Ground state of 3 logarithmic charges on the half-line x > −2 beside 2 fixed charges

3 classical unit charges move on the half-line x > −2, with the pair energy −ln|x − x′|. Each also has the energy U(x) = (1/2)x − 2 ln|x + 2| − 3 ln|x|, from a uniform field, a charge 2 fixed at −2 and a charge 3 fixed at 0. Find the lowest energy E₀, and how many charges lie on each side of 0.

Bounds, including the cost of any other n, are rounded outwards (lower ones down, upper ones up). Gaps come from the printed bounds.

With the order fixed, and the number n of charges left of 0, every term is convex, so the energy lies above its tangent plane and a stationary point is that sector's minimum. Following Stieltjes, let y = Π(x − x_i). The force on x_i from the other mobile charges is y″/(2y′), and must equal U′ = 1/2 − 2/(x + 2) − 3/x. So (x² + 2x)y″ + (−x² + 8x + 12)y′ vanishes at all 3 zeros of y, and is a multiple of y. The leading power fixes the factor as −3x + λ, with λ still free.

Moving −3xy to the left leaves a tridiagonal eigenvalue problem for λ:
1 ↦ 3x
x ↦ 2x² + 8x + 12
x² ↦ x³ + 18x² + 28x
x³ ↦ 30x³ + 48x²
The leading minors of λ minus this matrix, by the three-term recursion, are
λ
λ² − 8λ − 36
λ³ − 26λ² + 52λ + 648
λ⁴ − 56λ³ + 784λ² − 528λ − 17712

The last has 4 real roots. Each gives a y with a different n, as isolating its zeros in interval arithmetic shows, so every sector is covered. Σx and E use the unrounded zeros.
λ | Σx | zeros | n | E, at least
−3.918 | 33.918 | 5.694, 10.627, 17.597 | 0 | −25.070281
6.944 | 23.056 | −1.319, 8.59, 15.784 | 1 | −20.8459
19.371 | 10.629 | −1.533, −0.963, 13.125 | 2 | −12.3284
33.603 | −3.603 | −1.652, −1.227, −0.725 | 3 | 0.8038
Each sector attains its E, so −25.070281 ≤ E₀ ≤ −25.070280, with n = 0. Any other n costs at least 4.2 more. For n = 0, y ≈ x³ − 33.92x² + 347.7x − 1065.

Cluster bounds, for comparison. Averaging over all subsets of m charges, E is 6/(m(m − 1)) times the mean energy of a subset in the weaker field tU, with t = (m − 1)/2. The same equation gives a subset's minimum. The last column is the gap per pair, relative to the unit coupling.
m | t | best positions | minimum | factor | lower bound | gap
2 | 1/2 | 6.421, 16.189 | −8.62402 | 3 | −25.873 | 27%